Quantum bond vibrations in a C₁₈H₁₂⁺ skeleton with one four-membered ring, two five-membered rings and one six-membered ring

In a Su–Schrieffer–Heeger model without Coulomb terms, 17 π electrons in all, each of spin ½, move on 18 carbon atoms, bonded along 1–2–3–4–5–6–7–8–9–3, 4–7, 5–18–17–16–15–6, 8–10–11–12–13–14–10. The one-electron matrix h has −t on each of the 21 bonds, and each t is the coordinate of its own untruncated oscillator, with the potential (t − 1)²/κ and the quantum ω. In units of an unstrained bond's hopping, κ = 0.5 and ω = 0.05. Enclose the ground energy E, counted from the free oscillators' zero-point energy.

Bounds are rounded outwards (lower ones down, upper ones up), and both terms of a bond's energy are rounded so as to lower it. The tables' gaps come from the printed numbers.

At t = 1, det(x + h) = (x² + x − 1)(x¹⁶ − x¹⁵ − 19x¹⁴ + 18x¹³ + 140x¹² − 126x¹¹ − 513x¹⁰ + 439x⁹ + 995x⁸ − 810x⁷ − 999x⁶ + 777x⁵ + 456x⁴ − 351x³ − 54x² + 55x − 7). The occupied Hückel levels are −2.630, −2.141, −1.856, −1.437, −1.263, −1.059, −0.670, −0.618, −0.288, the last singly, which give −23.636. A Lewis structure that doubles 1–2, 3–9, 4–7, 5–18, 6–15, 8–10, 11–12, 13–14, at t = 1.5, gives E ≤ −8·2.5 = −20.

At any geometry the electrons' energy is at least −tr|X| − μ, with X = h − μ, and tr|X| ≤ tr(A + XA⁻¹X)/2 for every matrix A > 0. That is quadratic in the t's, so H lies above a set of softened harmonic oscillators. For μ = 0 and a diagonal A, each atom adds −A/2. A bond gains −ct², with c the mean of 1/A on its two atoms, and its ground energy is −c/(1 − κc) + (ω/2)(√(1 − κc) − 1).
A = 2, as in McClelland's bound, gives E ≥ −18·1 − 21(0.6667 + 0.0034) = −32.0721. Better, take A = 1.4 on the one atom with one bond, 1.9 on the ten atoms with two bonds and 2.3 on the seven atoms with three bonds:
one bond of type 1–2: c = 165/266, 1 − κc = 367/532, energy −0.8992 − 0.0043
six bonds of type 2–2: c = 10/19, 1 − κc = 14/19, energy −0.7143 − 0.0036
seven bonds of type 2–3: c = 210/437, 1 − κc = 332/437, energy −0.6326 − 0.0033
seven bonds of type 3–3: c = 10/23, 1 − κc = 18/23, energy −0.5556 − 0.0029
So E ≥ −(1·1.4 + 10·1.9 + 7·2.3)/2 − 1·0.9035 − 6·0.7179 − 7·0.6359 − 7·0.5585 = −31.8217.

From above, relaxing the bonds to t = 1 + κp, with p the bond order, moves the levels to −3.28, −2.75, −2.40, −1.88, −1.62, −1.42, −0.92, −0.89, −0.38, at an elastic cost of 3.556. From the unrounded levels, that determinant gives E ≤ −27.159, and mixing in states with one phonon and one electron–hole pair gives E ≤ −27.193 (60 ms). The tables give upper minus lower bound relative to the upper bound's gain over Hückel, here 3.557. The choice A = |X|, with μ at the Fermi level, makes the inequality exact at one geometry, but here μ lies on the half-filled level, so |X| is singular. The first two rows are worked above, and the last bound is a separate certificate with a full matrix A.
A | E ≥ | gap
a number | −32.0721 | 137%
by number of bonds | −31.8217 | 130%
optimized (0.2 s) | −27.469 | 7.8%

The optimized A leaves frequencies of 0.11 to 0.89 times ω. Against the determinant it loses 0.310, 41% of that in the potential's minimum and 59% in zero-point energy, while the phonon admixture gains 0.034. Uncertified:
bonds | relaxed t | mean t in the lower bound
1–2 | 1.46 | 1.45
2–3 | 1.19 | 1.20
3–4 | 1.28 | 1.26
3–9 | 1.31 | 1.32
4–5 | 1.28 | 1.24
4–7 | 1.10 | 1.17
5–6 | 1.18 | 1.20
5–18, 16–17 | 1.28 | 1.30
6–7 | 1.29 | 1.24
6–15 | 1.27 | 1.29
7–8 | 1.27 | 1.24
8–9 | 1.25 | 1.25
8–10 | 1.26 | 1.28
10–11, 10–14 | 1.25 | 1.23
11–12, 13–14 | 1.38 | 1.39
12–13 | 1.24 | 1.23
15–16, 17–18 | 1.36 | 1.34

one change | range of relaxed t | E ≥, optimized A | E ≤ | gap
ω = 0.03 | as above | −27.395 | −27.180 | 6.1%
ω = 0.3 | as above | −28.233 | −27.325 | 25%
ω = 0.5 | as above | −28.740 | −27.407 | 35%
ω = 1 | as above | −29.847 | −27.564 | 58%
κ = 0.1 | 1.03 to 1.09 | −24.431 | −24.344 | 12%
κ = 0.2 | 1.05 to 1.18 | −25.192 | −25.054 | 9.7%
κ = 0.3 | 1.07 to 1.27 | −25.950 | −25.765 | 8.7%
κ = 1.2 | 1.36 to 2.13 | −32.938 | −32.267 | 7.8%
κ = 1.5 | 1.41 to 2.43 | −35.347 | −34.501 | 7.8%